Exactly solvable pieces for the spin-2 Heisenberg model on the square-octagon lattice with the diameters of its octagons, J = (1, 1/4, 1)

Spins 2 sit on the infinite square-octagon lattice with the diameters of its octagons. Its 2D cell has four sites (A1 to A4), and A4(0,−1) is A4 shifted by (0,−1) cells. Each cell's ten bonds form three symmetry classes:
class 1, J₁ = 1: A1–A2, A1–A3, A2–A4, A3–A4 (making squares)
class 2, J₂ = 1/4: A1–A4(0,−1), A2–A3(1,0) (making dimers)
class 3, J₃ = 1: A1–A4(1,−1), A1–A4(−1,−1), A2–A3(1,1), A2–A3(1,−1) (diameters, making chains)
H = Σ J Sᵢ·Sⱼ counts each bond once, with ħ = 1. Bound the ground-state energy per site, e.

Decimal bounds are rounded outwards (lower ones down, upper ones up). Gaps and percentages come from the printed numbers.

Let cₖ be the mean of ⟨S·S⟩ over class k. The classes have 1, 1/2 and 1 bonds per site, so e = c₁ + (1/8)c₂ + c₃. An operator inequality on a small piece, averaged over its symmetry copies, constrains c₁, c₂ and c₃ in any state. Minimizing e under such constraints gives a lower bound. A piece's sites are numbered as listed, and a sum of spins shares its letter with its quantum number.

Single bonds allow −6 ≤ c₁, c₂, c₃ ≤ 4, so e ≥ −51/4, with the optimum c = (−6, −6, −6).

Stars.
(a) On the four-arm star {A1, A2, A3, A4(1,−1), A4(−1,−1)}, K = S₂+S₃+S₄+S₅ and T = S₁+K give S₁·K = (1/2)T(T+1) − (1/2)K(K+1) − 3, with minimum −18 at (K, T) = (8, 6) (next −16 at (7, 5), then −14 at (6, 4)). Its bonds 1–2, 1–3 (class 1) and 1–4, 1–5 (class 3) give 2c₁ + 2c₃ ≥ −18, which the last optimum's −24 violates.
(b) On the five-arm star {A1, A2, A3, A4(0,−1), A4(1,−1), A4(−1,−1)}, K = S₂+…+S₆ and T = S₁+K give S₁·K = (1/2)T(T+1) − (1/2)K(K+1) − 3, with minimum −22 at (K, T) = (10, 8) (next −20 at (9, 7), then −18 at (8, 6)). Its bonds 1–2, 1–3 (class 1), 1–4 (class 2) and 1–5, 1–6 (class 3) give 2c₁ + c₂ + 2c₃ ≥ −22, which the last optimum's −30 violates.
By (a) and (b), e = (3/8)(2c₁ + 2c₃) + (1/8)(2c₁ + c₂ + 2c₃) ≥ −27/4 − 11/4 = −19/2, now at c = (−4, −4, −5).

Complete multipartite pieces.
(c) On the square {A1, A4, A2, A3} (opposite corners first), K = S₁+S₂, L = S₃+S₄ and T = K+L give K·L = (1/2)T(T+1) − (1/2)L(L+1) − (1/2)K(K+1), with minimum −20 at (K, L, T) = (4, 4, 0) (next −19 at (4, 4, 1)). Its four bonds of class 1 give 4c₁ ≥ −20, which the last optimum's −16 satisfies.
They gain nothing, as c = (−4, −4, −5) still satisfies all 3 inequalities kept for these pieces. The others are 2c₂ + 2c₃ ≥ −20, from equal weights on the square {A1, A1(1,0), A4(0,−1), A4(1,−1)} (opposite corners first); and 2c₁ + 2c₃ ≥ −20, from equal weights on the square {A1, A2(−1,−1), A3, A4(−1,−1)} (opposite corners first).

Trial states give upper bounds.
Put A2 and A3 down and A1 and A4 up, reversing with each step along the second axis. Then 4 of 4, 1 of 2 and 4 of 4 bonds are antiparallel, so c = (−4, 0, −4) and e ≤ −8.
On each antiparallel bond of class 1 or 3, with i up and j down, now apply exp(−2iθ SˣᵢSʸⱼ), and write s = sin θ, u = cos θ. These gates commute, and a partner of spin S shortens a site's mean spin by u^(2S). Summing 2S over a site's partners gives m = 16. With g = uᵐ⁻¹, a gated bond's ⟨S·S⟩ is multiplied by gᵢgⱼ + s(gᵢ + gⱼ), and any other's by u^(2S) for each partner that its ends don't share:
  c₁ = −4u³⁰ − 8su¹⁵
  c₂ = 0
  c₃ = −4u³⁰ − 8su¹⁵
At s = 0.06, c ≈ (−4.2565, 0, −4.2565) and e ≤ −8.5130.

Each row keeps the pieces above it, except in the last column. Gaps run from the exact fractions above to the −8.5130 of the gated state, relative to its magnitude.
pieces added | inequalities kept for these pieces (the strongest for each left side) | e ≥ | gap | e ≥ from these and single bonds
single bonds | 6 | −12.7500 | 50% | −12.7500
stars | 13 | −9.5000 | 12% | −9.5000
complete multipartite pieces | 3 | −9.5000 | 12% | −10.6250
The last column also rests on:
  for complete multipartite pieces, e = (1/32)(4c₁) + (1/16)(2c₂ + 2c₃) + (7/16)(2c₁ + 2c₃) ≥ −5/8 − 5/4 − 35/4 = −85/8
Of the inequalities kept in all rows together, eleven aren't printed above, as no bound in the table needs them.

So −9.5000 ≤ e ≤ −8.5130. The gated state leaves slack 0.9740 in (a) and 4.9740 in (b). Multiplied by 3/8 and 1/8, that is 37% and 63% of the gap of 0.9870. With e ≤ −8.5130, single bonds and the lettered inequalities force −5.000 ≤ c₁ ≤ −1.763; c₂ ≤ 3.896; c₃ ≤ −2.763.

Varying J₂ alone needs no new inequality. The bound is then a broken line:
J₂ | optimal c | e ≥
0 to 1 | (−4, −4, −5) | −9 − 2J₂
1 to 2 | (−4, −6, −4) | −8 − 3J₂